Magnetization steps of spins 3/2 on an 8-site fragment of the face-centred cubic lattice

All 8 sites have spin s = 3/2. H = Σ J Sᵢ·Sⱼ over 14 bonds:
J = 1 on 1–3, 1–4, 2–3, 2–5, 2–6, 3–4, 3–5, 3–6, 5–6, 5–7, 5–8, 6–7, 6–8, 7–8
Bound the lowest energy E(S) of each total spin. With M the total Sᶻ, which M are provably the ground state's in H − hM?

Bounds on E(S) are rounded outwards (lower ones down, upper ones up), and the largest ε is rounded up. Gaps, steps and percentages come from the printed numbers.

The polarized state has E(12) = 14×2.25 = 31.5. A magnon Σ uᵢS⁻ᵢ lowers this by ε if εuᵢ = Σⱼ J sⱼ(uᵢ − uⱼ). Here Σⱼ J sⱼ is 3 on {1,4}, 4.5 on {2,7,8} and 7.5 on {3,5,6}, which leads to ε(ε − 9/2)(ε − 6)(ε − 9)(ε² − 9ε + 9)(ε² − (27/2)ε + 36) = 0. The largest ε is the top root of ε² − (27/2)ε + 36, just under 9.8424. With each spin split into 2s spins 1/2, magnons are bosons whose hard cores and SᶻSᶻ repulsion (J > 0) only raise the energy, so E(12 − k) ≥ 31.5 − 9.8424k, and ε is the saturation field.

For S = 3, split H − M into solvable pieces, whose minima add up to a lower bound. S(A) sums the spins on the sites A, and a ⊗ b → c gives the sizes of two spins and of their sum. M′ is a piece's own M:
  −S₅·S₆ is least at 3/2 ⊗ 3/2 → 3: −2.25
  0.5 S(1,3,4)² − M′ is least at spin 1/2: 0.5×0.75 − 1×(1/2) = −0.125
  0.5 S(2,3,5,6)² is least at spin 0: 0.5×0 = 0
  0.5 S(5,6,7,8)² − M′ is least at spin 0: 0.5×0 − 1×0 = 0
Bonds in several pieces get their full J: 2×1 − 1 = 1 on 5–6. The pieces' fields total 1 on 1, 3…8; 0 on 2. The field missing on single spins costs at most 1×(3/2) = 1.5. Subtract the squares' s(s+1) terms, 20.625. The sum is −2.25 − 0.125 − 1.5 − 20.625 = −24.5, so at M = S, E(S) ≥ −24.5 + S.

A moment bound minimizes ⟨H⟩ requiring only ⟨O†O⟩ ≥ 0 for spin polynomials O of a given degree (at degree 3, scalars and vectors on connected sites), and that S² acts as S(S+1) in the moments used. From degree 2 it also uses two facts about a sector's lowest state: ⟨[H, Sᵢ·Sⱼ×Sₖ]⟩ = 0, and ⟨[O, [H, O]]⟩ ≥ 0 for O = Σ c Sᵢ·Sⱼ. At S = 3 the sizes are 13 (<0.1 s), 137 (<0.1 s) and 552 (0.3 s) moments. Certified bounds on E(S), with the pieces retuned for each S:
S | multiplets | magnons ≥ | pieces ≥ | degree 1 ≥ | degree 2 ≥ | degree 3 ≥ | trial ≤
11 | 7 | 21.657 | 21.000 | 10.399 | 21.621 | 21.657 | 21.658
10 | 28 | 11.815 | 11.500 | 2.632 | 12.828 | 12.911 | 12.912
9 | 84 | 1.972 | 3.000 | −4.031 | 5.147 | 5.279 | 5.282
8 | 202 | −7.870 | −3.829 | −9.588 | −1.382 | −1.220 | −1.216
7 | 406 | −17.712 | −9.900 | −14.037 | −6.792 | −6.608 | −6.603
6 | 700 | −27.555 | −14.450 | −17.384 | −11.071 | −10.885 | −10.878
5 | 1044 | −37.397 | −17.725 | −19.895 | −14.202 | −14.035 | −14.024
4 | 1351 | −47.240 | −20.000 | −21.895 | −16.551 | −16.373 | −16.338
3 | 1505 | −57.082 | −21.500 | −23.370 | −18.287 | −18.149 | −18.118
2 | 1400 | −66.924 | −22.500 | −24.247 | −19.354 | −19.263 | −19.258
1 | 1000 | −76.767 | −22.500 | −24.307 | −19.593 | −19.471 | −19.264
0 | 364 | −86.609 | −22.500 | −23.438 | −19.092 | −18.976 | −18.944

Relative to the spectrum's width, about 31.5 + 19.264 = 50.764, the worst gaps to the trial energies are 133% for magnons (at S = 0), 7.3% for pieces (at S = 5), 22% for degree 1 (at S = 11), 0.65% for degree 2 (at S = 1) and 0.41% for degree 3 (at S = 1).

M = S is lowest wherever its trial energy − hS is below the lower bound − hS′ of every other spin S′. That proves these steps below saturation:
  M = 1 between h = 0 and −19.263 + 19.264 = 0.001
  M = 2 between h = −19.258 + 19.471 = 0.213 and −18.149 + 19.258 = 1.109
  M = 3 between h = −18.118 + 19.263 = 1.145 and −16.373 + 18.118 = 1.745
  M = 4 between h = −16.338 + 18.149 = 1.811 and −14.035 + 16.338 = 2.303
  M = 5 between h = −14.024 + 16.373 = 2.349 and −10.885 + 14.024 = 3.139
  M = 6 between h = −10.878 + 14.035 = 3.157 and −6.608 + 10.878 = 4.27
  M = 7 between h = −6.603 + 10.885 = 4.282 and −1.22 + 6.603 = 5.383
  M = 8 between h = −1.216 + 6.608 = 5.392 and 5.279 + 1.216 = 6.495
  M = 9 between h = 5.282 + 1.22 = 6.502 and 12.911 − 5.282 = 7.629
  M = 10 between h = 12.912 − 5.279 = 7.633 and 21.657 − 12.912 = 8.745
  M = 11 between h = 21.658 − 12.911 = 8.747 and 31.5 − 21.658 = 9.842
The widest of these, at 3/4 of the full M, spans 11% of the saturation field. With the upper and lower bounds swapped, the same test shows that S = 0 is never lowest at any h ≥ 0.